A Peierls distortion of the spinless t–V model on the plaquette ladder at n = 1/2

Spinless fermions move on an infinite one-dimensional lattice with sites A, B, C, D, E, F, G and L in each cell. Each cell's bonds, with the far end's cell offset in brackets, are of three types:
  α (in plaquettes): A–B, C–D, E–F, G–L, with t = 1, V = 1
  β (in plaquettes): A–C, B–D, E–G, F–L, with t = 1, V = 1
  γ (between plaquettes): B–E, D–G, F–A(1), L–C(1), with t = 0.7, V = 0.7
Each site has three bonds.

  H = Σ_bonds [−t T_ij + V q_i q_j],

with T_ij = c†_i c_j + h.c. and q_i = n_i − ½. There are n = 1/2 fermions per site, or 4 per cell, and e is the ground-state energy per site. A static distortion multiplies t by 1 + u on A–B and C–D, and by 1 − u on E–F and G–L, at an elastic cost Ku² per site, with |u| ≤ 1. For which K does the minimum of Φ = e(u) + Ku² provably lie at u ≠ 0, and where?

Bounds on e, Φ and |u| are rounded outwards (lower ones down, upper ones up), and the limits on K down. Gaps come from the printed numbers.

Lower bounds come from Anderson's argument. In a symmetry-averaged state equivalent terms have equal means, so one cell of H has the same mean as any cluster operator h with the same total coefficient for each type of term. That mean is at least the lowest level of h over all particle numbers. All sites are equivalent. At u ≠ 0 only the symmetries that keep the distortion count, so some types split. The coefficients are optimized on the sites A0 B0 D0 E0 F0 G0, and then on A0 B0 C0 D0 E0 F0 G0 L0 A1 B1 C1 D1 E1, in 3 s a point. Sites are named by position, so B1 is site B of cell 1. Upper bounds are from matrix-product states of bond dimension up to 56. The gap between the two is given relative to the energy 0.7522 that the undistorted trial state gains over uncorrelated sites, filled at random. These have energy 0.

At u = 0, with sites numbered from 1 as listed, the coefficients on six sites round to
  h = −4(T_12 + T_45)/2 − 4(T_23 + T_46)/2 − 2.51 T_24 − 0.29 T_36 + 4(q_1 q_2 + q_4 q_5)/2 + 4(q_2 q_3 + q_4 q_6)/2 + 3.41 q_2 q_4 − 0.61 q_3 q_6.
With 0, 1, 2, … fermions the lowest levels are about 2.70, −4.75, −7.28, −7.386, −7.28, −4.75, 2.70. The proved minimum gives e ≥ −7.3861/8 ≥ −0.9233.

At u = 0.5, the coefficients on six sites round to
  h = −3 T_12 − 2 T_23 − T_45 − 2 T_46 − 2.34 T_24 − 0.46 T_36 + 2 q_1 q_2 + 2 q_2 q_3 + 2 q_4 q_5 + 2 q_4 q_6 + 3.55 q_2 q_4 − 0.75 q_3 q_6.
The levels are about 2.70, −4.87, −7.39, −7.525, −7.39, −4.87, 2.70. The proved minimum gives e ≥ −7.5248/8 = −0.9406.

The table's other lower bounds, including all those on 13 sites, come from separate certificates that are not shown. Unless stated otherwise, what follows uses the better lower bound in each row.
u | lower bound, 6 sites | lower bound, 13 sites | upper bound | gap
0 | −0.9233 | −0.7689 | −0.7522 | 2.2%
0.1 | −0.9240 | −0.7739 | – | –
0.2 | −0.9261 | −0.7822 | −0.7671 | 2.0%
0.3 | −0.9296 | −0.7946 | −0.7839 | 1.4%
0.4 | −0.9344 | −0.8103 | −0.8027 | 1.0%
0.5 | −0.9406 | −0.8282 | −0.8229 | 0.70%
0.6 | −0.9482 | −0.8479 | −0.8440 | 0.52%
0.8 | −0.9673 | −0.8902 | −0.8880 | 0.29%
1 | −0.9916 | −0.9351 | – | –

The lattice distorts if some trial state has Φ below the lower bound at u = 0:
  u = 0.2: −0.7671 is too high
  u = 0.3: (−0.7689 + 0.7839)/0.3² proves it for K < 0.166
  u = 0.4: (−0.7689 + 0.8027)/0.4² proves it for K < 0.211
  u = 0.5: (−0.7689 + 0.8229)/0.5² proves it for K < 0.216
  u = 0.6: (−0.7689 + 0.8440)/0.6² proves it for K < 0.208
  u = 0.8: (−0.7689 + 0.8880)/0.8² proves it for K < 0.186
So u ≠ 0 for every K < 0.216. The bound from six sites would prove nothing. If the trial energy at u = 0 were exact, the limit would be 0.372.

A symmetry reverses u, and e is concave in u since H is linear in it. So between grid points e lies above the chords of the lower bounds. At K = 0.17 the best trial state has Φ ≤ −0.8440 + 0.17 × 0.6² ≤ −0.7828.
range of u | slope of the chord | Φ is at least | verdict
0 to 0.1 | −0.05 | −0.7722 | excluded
0.1 to 0.2 | −0.083 | −0.7754 | excluded
0.2 to 0.3 | −0.124 | −0.7793 | excluded
0.3 to 0.4 | −0.157 | −0.7831 | possible
0.4 to 0.5 | −0.179 | −0.7857 | possible
0.5 to 0.6 | −0.197 | −0.7868 | possible
0.6 to 0.8 | −0.2115 | −0.7868 | possible
0.8 to 1 | −0.2245 | −0.7814 | excluded
Solving for the crossings, and rounding outwards, leaves 0.38 ≤ |u| ≤ 0.78.

At K = 0.12, u = 0.8 gives Φ ≤ −0.8112, which leaves 0.72 ≤ |u| ≤ 1. At K = 0.3, u = 0.3 gives Φ ≤ −0.7569, which leaves |u| ≤ 0.47. At K = 1, u = 0 gives Φ ≤ −0.7522, which leaves |u| ≤ 0.17.